Counting the levels of a Coulomb-plus-square-root potential for strangeonium

In the continuum in three dimensions, H = −2∇² + V(r), in GeV and GeV⁻¹, for two quarks of mass 0.5, with V(r) = −0.35/r + 0.7√r. For E = 3.6, 3.2 and 2.7, limit the number N(ℓ) of levels below E with angular momentum ℓ, and the total Σ(2ℓ + 1)N(ℓ).

Limits and their constants are rounded outwards to the digits shown (lower ones down, upper ones up), before being turned into whole counts; bounds on q may have an extra margin. The tables' limits and the percentages come from the printed numbers.

In t = ln r, N(ℓ) counts the levels of −d²/dt² − q below −λ², where λ = ℓ + ½ and q = r²(E − V)/2. At E = 3.6, q = 0.175r + 1.8r² − 0.35r^(5/2), which peaks at r ≈ 17 and vanishes at 26.6. As q ≤ 106.13 ≤ 10.5², only ℓ ≤ 9 can count (Hardy). Each nodal interval needs its own share of ∫q₊^p dt, where q₊ = max(q, 0) (Bargmann for p = 1, otherwise Glaser–Martin–Grosse–Thirring):
∫q₊ dt ≈ 130.564, times 1/2, gives N ≤ 65.29/λ
∫q₊² dt ≈ 9374.5, times 3/16, gives N ≤ 1757.8/λ³
∫q₊⁴ dt ≈ 7.3008×10⁷, times 945/8192, gives N ≤ 8422000/λ⁷
∫√q₊ dt ≈ 19.622, times 2/π, gives N ≤ 12.50, as V is monotonic (Calogero–Cohn)
Solvable wells in t, with y ∝ r^b, give both limits. Morse's c + A(2y − y²) has ⌈(√A − √(λ² − c))/|b| − ½⌉ levels. Pöschl and Teller's c + Ay/(1 + y)² has ⌈(√(A + b²/4) − 2√(λ² − c))/b − ½⌉ levels. A negative count means none. Interval arithmetic proves:
(a) Aimed at ℓ = 6, y = (r/17)^(3/2) allows q ≥ −13.9 + 120(2y − y²), so N ≥ ⌈6.802 − 2√(λ² + 13.9)/3⌉.
(b) Aimed at ℓ = 0, y = (r/16)^(3/2) allows q ≥ −2.29 + 87(2y − y²), so N ≥ ⌈5.718 − 2√(λ² + 2.29)/3⌉.
(c) Aimed at ℓ = 6, y = (r/15)⁴ allows q ≤ 27.59 + 384y/(1 + y)², so N ≤ ⌈4.425 − √(λ² − 27.59)/2⌉ for λ² > 27.59.
(d) Aimed at ℓ = 0, y = (r/16)^(5/4) allows q ≤ 0.01 + 110(2y − y²), so N ≤ ⌈7.891 − 4√(λ² − 0.01)/5⌉.
The table has the three integral limits that depend on λ, which are to be rounded down, and the lettered ones, which are to be rounded up. Then come the range that all the limits prove, Calogero and Cohn's included, and the true N from a validated node count.
ℓ | p=1 | p=2 | p=4 | (a) | (b) | (c) | (d) | proved | N
0 | 130.6 | 14100 | 1080000000 | 4.29 | 4.65 | none | 7.50 | 5–8 | 6
1 | 43.6 | 521 | 493000 | 4.12 | 4.29 | none | 6.70 | 5–7 | 5
2 | 26.2 | 113 | 13800 | 3.80 | 3.76 | none | 5.90 | 4–6 | 5
3 | 18.7 | 40.999 | 1310 | 3.39 | 3.17 | none | 5.10 | 4–6 | 4
4 | 14.6 | 19.3 | 226 | 2.90 | 2.55 | none | 4.30 | 3–5 | 4
5 | 11.9 | 10.6 | 55.4 | 2.37 | 1.91 | 3.61 | 3.50 | 3–4 | 3
6 | 10.1 | 6.41 | 17.2 | 1.80 | 1.26 | 2.52 | 2.70 | 2–3 | 2
7 | 8.71 | 4.17 | 6.31 | 1.21 | 0.61 | 1.75 | 1.90 | 2 | 2
8 | 7.69 | 2.87 | 2.63 | 0.61 | −0.04 | 1.09 | 1.10 | 1–2 | 1
9 | 6.88 | 2.06 | 1.21 | −0.01 | −0.70 | 0.47 | 0.30 | 0–1 | 1
The total, 235, is bracketed by 5 + 15 + 20 + 28 + 27 + 33 + 26 + 30 + 17 = 201 and 8 + 21 + 30 + 42 + 45 + 44 + 39 + 30 + 34 + 19 = 312. For ℓ ≤ 9, Bargmann alone allows 1245, and all the integrals 601. Numerically, as λ rises from ½, N drops at λ ≈ 1.25, 2.98, 4.66, 6.30, 7.92 and 9.51. These have Σλ ≈ 32.62 and Σλ³ ≈ 1737, which are 50% and 99% of their Lieb–Thirring limits, 65.29 and 1757.8.

At E = 3.2, q = 0.175r + 1.6r² − 0.35r^(5/2), which peaks at r ≈ 13 and vanishes at 21.1. As q ≤ 59.6 ≤ 8.5², only ℓ ≤ 7 can count. The integrals are about 73.552, 2962.7, 7273600 and 14.811, so N ≤ 36.78/λ, 555.6/λ³, 839100/λ⁷ and 9.43.
(a) Aimed at ℓ = 0, y = (r/13)^(3/2) allows q ≥ −1.86 + 54(2y − y²), so N ≥ ⌈4.398 − 2√(λ² + 1.86)/3⌉.
(b) Aimed at ℓ = 5, y = (r/12)⁴ allows q ≤ 16.77 + 204y/(1 + y)², so N ≤ ⌈3.106 − √(λ² − 16.77)/2⌉ for λ² > 16.77.
(c) Aimed at ℓ = 0, y = (r/13)^(5/4) allows q ≤ 0.01 + 61(2y − y²), so N ≤ ⌈5.749 − 4√(λ² − 0.01)/5⌉.
ℓ | p=1 | p=2 | p=4 | (a) | (b) | (c) | proved | N
0 | 73.6 | 4450 | 108000000 | 3.42 | none | 5.36 | 4–6 | 4
1 | 24.6 | 165 | 49200 | 3.04 | none | 4.56 | 4–5 | 4
2 | 14.8 | 35.6 | 1380 | 2.49 | none | 3.76 | 3–4 | 3
3 | 10.6 | 12.96 | 131 | 1.89 | none | 2.96 | 2–3 | 3
4 | 8.18 | 6.10 | 22.5 | 1.26 | 2.18 | 2.15 | 2–3 | 2
5 | 6.69 | 3.34 | 5.52 | 0.62 | 1.28 | 1.35 | 1–2 | 1
6 | 5.66 | 2.03 | 1.72 | −0.03 | 0.59 | 0.55 | 0–1 | 1
7 | 4.91 | 1.32 | 0.63 | −0.69 | −0.03 | −0.25 | 0 | 0
The total, 94, is bracketed by 4 + 12 + 15 + 14 + 18 + 11 = 74 and 6 + 15 + 20 + 21 + 27 + 22 + 13 = 124.

At E = 2.7, q = 0.025(7r + 54r² − 14r^(5/2)), which peaks at r ≈ 9.7 and vanishes at 15.1. As q ≤ 26.16 ≤ 5.5², only ℓ ≤ 4 can count. The integrals are about 32.507, 573.57, 271100 and 9.9545, so N ≤ 16.26/λ, 107.6/λ³, 31280/λ⁷ and 6.34.
(a) Aimed at ℓ = 3, y = (r/9.7)^(3/2) allows q ≥ −3.03 + 29(2y − y²), so N ≥ ⌈3.090 − 2√(λ² + 3.03)/3⌉.
(b) Aimed at ℓ = 0, y = (r/9.1)^(3/2) allows q ≥ −0.54 + 22(2y − y²), so N ≥ ⌈2.626 − 2√(λ² + 0.54)/3⌉.
(c) Aimed at ℓ = 3, y = (r/9.7)^(5/4) allows q ≤ 0.16 + 26(2y − y²), so N ≤ ⌈3.580 − 4√(λ² − 0.16)/5⌉.
(d) Aimed at ℓ = 0, y = (r/9.1)^(5/4) allows q ≤ 0.01 + 27(2y − y²), so N ≤ ⌈3.657 − 4√(λ² − 0.01)/5⌉.
ℓ | p=1 | p=2 | p=4 | (a) | (b) | (c) | (d) | proved | N
0 | 32.6 | 861 | 4010000 | 1.88 | 2.03 | 3.34 | 3.27 | 3–4 | 3
1 | 10.9 | 31.9 | 1840 | 1.55 | 1.51 | 2.43 | 2.46 | 2–3 | 2
2 | 6.51 | 6.89 | 51.3 | 1.05 | 0.88 | 1.61 | 1.66 | 2 | 2
3 | 4.65 | 2.51 | 4.87 | 0.48 | 0.24 | 0.80 | 0.86 | 1 | 1
4 | 3.62 | 1.19 | 0.84 | −0.13 | −0.42 | −0.005 | 0.06 | 0 | 0
The total, 26, is bracketed by 3 + 6 + 10 + 7 = 26 and 4 + 9 + 10 + 7 = 30.